Sharing out the kinetic energy in H₁₁¹⁰⁺ as a capped pentagonal antiprism

Nuclei 1–5 (charge 1) are at height z = 0.2, 0.425 from the z axis, at azimuths 0°, 72°, …, 288°; nuclei 6–10 (charge 1) are at height z = −0.2, 0.425 from the z axis, at azimuths 36°, 108°, …, 324°; nucleus 11 (charge 1) is at (0,0,0.5). They are held fixed. An electron in ℝ³, at distances r₁, …, r₁₁ from them, has H = −½Δ − 1/r₁ − … − 1/r₁₁ in atomic units. How well do fragments of fewer than 11 nuclei bound its ground energy E from below?

Bounds are rounded outwards (lower ones down, upper ones up). Gaps, and the percentages of them closed, come from the printed bounds.

The point group C₅v makes the sites within {1–5} and {6–10} equivalent. The distances are
site | to 1–5 | to 6–10 | to 11
1 | 0.4996 (×2), 0.808 (×2) | 0.479 (×2), 0.796 (×2), 0.939 | 0.520
6 | 0.479 (×2), 0.796 (×2), 0.939 | 0.4996 (×2), 0.808 (×2) | 0.819
11 | 0.520 (×5) | 0.819 (×5) | –

If H is an average of Hamiltonians with charges on fewer sites, E is at least the average of their ground energies, since H's ground state is a trial state for each of these fragments. If each fragment's weight is shared among its images under C₅v, it's enough to match the total charges 5 on {1–5}, 5 on {6–10} and 1 on {11}. Single atoms do best with charge 11 each and the weights 5/11, 5/11 and 1/11, which gives E ≥ −60.5. For more sites, a search with linear programs picks weights, and charges in steps of 0.5. Beyond pairs it skips some sets of sites, favouring the most spread out. Pairs are certified in spheroidal coordinates, larger fragments by Birman–Schwinger.

With nearest-neighbour pairs:
−½Δ − 5/r₁ − 6/r₆ (sites 0.479 apart) ≥ −29.87, weight 5/6
−½Δ − 5/r₁ − 6/r₁₁ (sites 0.520 apart) ≥ −28.80, weight 1/6
The charges add up: (5/6)(5) + (1/6)(5) = 5 on {1–5}; (5/6)(6) = 5 on {6–10}; (1/6)(6) = 1 on {11}. So E ≥ −(5/6)(29.87) − (1/6)(28.80) ≥ −29.70.

With all pairs:
−½Δ − 5.5/r₁ − 5.5/r₃ (sites 0.808 apart) ≥ −23.00, weight 1/11
−½Δ − 5.5/r₁ − 5.5/r₈ (sites 0.939 apart) ≥ −21.64, weight 8/11
−½Δ − 5.5/r₆ − 5.5/r₁₁ (sites 0.819 apart) ≥ −22.87, weight 2/11
The charges add up: (1/11)(11) + (8/11)(5.5) = 5 on {1–5}; (8/11)(5.5) + (2/11)(5.5) = 5 on {6–10}; (2/11)(5.5) = 1 on {11}. So E ≥ −(1/11)(23.00) − (8/11)(21.64) − (2/11)(22.87) ≥ −21.99.

With triples:
−½Δ − 3.5/r₁ − 3.5/r₃ − 3.5/r₉ (sites 0.808, 0.796, 0.796 apart) ≥ −16.99, weight 4/7
−½Δ − 4/r₁ − 4/r₃ − 4/r₉ ≥ −20.33, weight 1/12
−½Δ − 3.5/r₁ − 3.5/r₇ − 3.5/r₉ (sites 0.796, 0.796, 0.808 apart) ≥ −16.99, weight 2/21
−½Δ − 4/r₆ − 4/r₈ − 4/r₁₁ (sites 0.808, 0.819, 0.819 apart) ≥ −20.07, weight 1/4
The charges add up: (4/7)(7) + (1/12)(8) + (2/21)(3.5) = 5 on {1–5}; (4/7)(3.5) + (1/12)(4) + (2/21)(7) + (1/4)(8) = 5 on {6–10}; (1/4)(4) = 1 on {11}. So E ≥ −(4/7)(16.99) − (1/12)(20.33) − (2/21)(16.99) − (1/4)(20.07) ≥ −18.04.

With quadruples:
−½Δ − 2.5/r₁ − 3/r₃ − 1.5/r₆ − 2.5/r₉ (sites 0.808, 0.479, 0.796, 0.796, 0.796, 0.808 apart) ≥ −14.40, weight 1/6
−½Δ − 3/r₁ − 3.5/r₃ − 1.5/r₆ − 3/r₉ ≥ −17.50, weight 1/2
−½Δ − 2.5/r₁ − 3/r₇ − 3/r₉ − 3/r₁₁ (sites 0.796, 0.796, 0.520, 0.808, 0.819, 0.819 apart) ≥ −18.33, weight 1/6
−½Δ − 2.5/r₁ − 3/r₇ − 3.5/r₉ − 3/r₁₁ ≥ −19.28, weight 1/6
The charges add up: (1/6)(5.5) + (1/2)(6.5) + (1/6)(2.5) + (1/6)(2.5) = 5 on {1–5}; (1/6)(4) + (1/2)(4.5) + (1/6)(6) + (1/6)(6.5) = 5 on {6–10}; (1/6)(3) + (1/6)(3) = 1 on {11}. So E ≥ −(1/6)(14.40) − (1/2)(17.50) − (1/6)(18.33) − (1/6)(19.28) ≥ −17.42.

All 11 nuclei together, with 14 Sturmian shells each, give −16.5983 ≤ E ≤ −16.5955 in 3.7 s. Gaps are measured from −16.5955.
fragments | site sets tried | lower | gap/(−E) | previous gap closed | added time
atoms | 3 | −60.5 | 265% | – | –
nearest-neighbour pairs | 2 | −29.70 | 79% | 70% | 1.1 s
all pairs | 9 | −21.99 | 33% | 59% | 0.8 s
triples | 8 | −18.04 | 8.7% | 73% | 35 s
quadruples | 6 | −17.42 | 5.0% | 43% | 34 s

By weight, the chosen pairs are 0.905 apart, against 0.677 over all 55 pairs. Searching again without one pair and its equivalents takes −21.99 to −22.98 for {1,8}, −22.92 for {6,11} and −22.35 for {1,3}. The pair bound lets each fragment choose its own state, with these uncertified moments:
state | ⟨−½Δ⟩ | ⟨1/r⟩ at 1–5 | ⟨1/r⟩ at 6–10 | ⟨1/r⟩ at 11
{1,3}, charges 5.5, 5.5 | 13.2 | 3.29 | – | –
{1,8}, charges 5.5, 5.5 | 13.4 | 3.19 | 3.19 | –
{6,11}, charges 5.5, 5.5 | 13.2 | – | 3.28 | 3.28
all 11 | 4.3 | 1.96 | 1.82 | 1.95
On average they pay 13.3 of kinetic energy for 35.3 of attraction, where the real state pays 4.3 for 20.9.